Gap of a valence-bond solid of spin 1

An infinite chain repeats the sites A, B, C, of spins 1, 1, 1. H = Σhᵢ has P(2) on AB, 2P(2) on BC and 3P(2) on CA, where P(J) projects two neighbours on total spin J. Bound the bulk gap Δ.

All bounds are rounded outwards (lower ones down, upper ones up). The percentage width comes from the printed bounds, as does the percentage after “at least”, which is rounded down.

The ground state Ω has n = 1, 1, 1 spin-½ singlets on AB, BC, CA, which caps J at 1, 1, 1, and is unique by the AKLT argument. With x = Sᵢ·Sᵢ₊₁:
AB: J = 0, 1, 2 has x = −2, −1, 1, so h = (x + 2)(x + 1)/6
BC: J = 0, 1, 2 has x = −2, −1, 1, so h = (x + 2)(x + 1)/3
CA: J = 0, 1, 2 has x = −2, −1, 1, so h = (x + 2)(x + 1)/2

Upper bounds. The single mode ΣuᵢSᵢᶻΩ is orthogonal to Ω. Sᵢᶻ raises a bond's total spin J by at most 1, so the bond costs K|uᵢ − uᵢ₊₁|², with K the product of the top J's probability, the mean squared matrix element and the first penalty. Correlations are ⟨SᵢᶻSⱼᶻ⟩ = (Sᵢ+1)(Sⱼ+1)/3 times −n/(n+2) for each bond between.
bond | J: probability | squared element | K | −n/(n+2)
AB | 0: 1/3, 1: 2/3 | 1 → 2: 5/18 | 5/27 | −1/3
BC | 0: 1/3, 1: 2/3 | 1 → 2: 5/18 | 10/27 | −1/3
CA | 0: 1/3, 1: 2/3 | 1 → 2: 5/18 | 5/9 | −1/3
For uᵢ = (−1)ⁱ a cell has energy 40/9 and squared norm 6, so Δ ≤ 20/27. Multiplying uᵢ by 4, 5, −2 on A, B, C changes these to 185/9 and 482/13, so Δ ≤ 0.555. Optimizing a plane wave that alters Ω's matrix-product tensors on 1, 2, 3, 4, 5 sites (6, 18, 48, 132, 366 parameters, 0.4 s) gives Δ ≤ 0.555, 0.5352, 0.53422, 0.53413, 0.53412 at a phase per cell of π. On 4 sites, waves with Sᶻ = 0, 1, 2 give 0.53413, 0.53413, 1.22.

On three sites the penalized spins of the two bonds overlap by 6j symbols. The lowest sectors of h₁ + h₂ with several states in which both bonds can be penalized:
sites | total spin | bond spins | overlaps | least nonzero level
ABC | 1 | 2 × 2 | [[1/6]] | 18E² − 54E + 35 = 0, E = (9 − √11)/6
ABC | 2 | 2 × 2 | [[1/2]] | 2E² − 6E + 3 = 0, E = (3 − √3)/2
BCA | 1 | 2 × 2 | [[1/6]] | 6E² − 30E + 35 = 0, E = (15 − √15)/6
BCA | 2 | 2 × 2 | [[1/2]] | 2E² − 10E + 9 = 0, E = (5 − √7)/2
CAB | 1 | 2 × 2 | [[1/6]] | 12E² − 48E + 35 = 0, E = (12 − √39)/6
CAB | 2 | 2 × 2 | [[1/2]] | 4E² − 16E + 9 = 0, E = (4 − √7)/2
Over all sectors, listed or not, the nonzero levels are at least 0.6339 on ABC; 1.1771 on BCA; 0.6771 on CAB. As H² ≥ Σ(hᵢ + hᵢ₊₁)² − Σhᵢ², and h² is at most its largest weight times h, H² ≥ γH holds with γ, set by CA, equal to 1.1771 + 0.6771 − 3, which is not positive.

Lower bounds. Let εₘ be the least nonzero level of m consecutive terms with open ends. Terms more than 1 apart commute, so their products are ≥ 0, and ‖h‖ ≤ 3. Squaring the block and adding its translates, as Knabe did, then gives Δ ≥ (mεₘ − 3)/(m − 1). Gosset and Mozgunov's weights j(m + 1 − j) on the terms give (ε₇ − 1/4) at m = 7. More flexibly, a semidefinite program makes Σᵢⱼhᵢhⱼ/(m − |i − j|) − γΣhᵢ/m + Y⊗1 − 1⊗Y ≥ 0 on the block, where Y acts on the excited states of m − 1 terms, within each total spin. Over all translates Y cancels and only distant products are missing, so H² ≥ γH and Δ ≥ γ.
m | largest matrix | εₘ ≥ | its total spin and sites | Knabe | Gosset–Mozgunov | unknowns in Y | γ | seconds
2 | 3 | 0.6339 | 2, ABC | none | none | 3 | none | 0.02
3 | 6 | 0.5783 | 2, CABC | none | none | 21 | 0.457 | 0.07
4 | 15 | 0.5872 | 1, BCABC | none | none | 138 | 0.5274 | 0.1
5 | 40 | 0.5685 | 2, ABCABC | none | 0.153 | 918 | 0.53331 | 0.5
6 | 105 | 0.5543 | 2, CABCABC | 0.0651 | 0.241 | 6378 | 0.53372 | 46
7 | 280 | 0.5592 | 1, BCABCABC | 0.1524 | 0.3092 | – | not run | 0.5

What mattered at m = 5. Each version of that inequality is limited by a worst block state (uncertified), whose products at distance 0, 1, … add up to about the best γ, in units of its energy. With Y = 0 it has 14, 13, 10, 54, 9% of its energy on successive terms, whereas Y forces equal shares, on average over where the block starts.
version | % of its energy in the leading parts of h | products by distance | γ
Y = 0 | AB(2): 68, BC(2): 22, CA(2): 10 | 1.417, −1.101, 0.074, 0.002, 0.0001 | 0.391
no products beyond distance 1 | AB(2): 59, BC(2): 24, CA(2): 17 | 1.584, −1.208 | 0.375
full | AB(2): 69, BC(2): 19, CA(2): 12 | 1.421, −0.951, 0.061, 0.002, 0.0003 | 0.53331

So 0.53372 ≤ Δ ≤ 0.53412, a width of 0.075% of the upper bound. The bound from the best explicit u above is too high by at least 3.9%.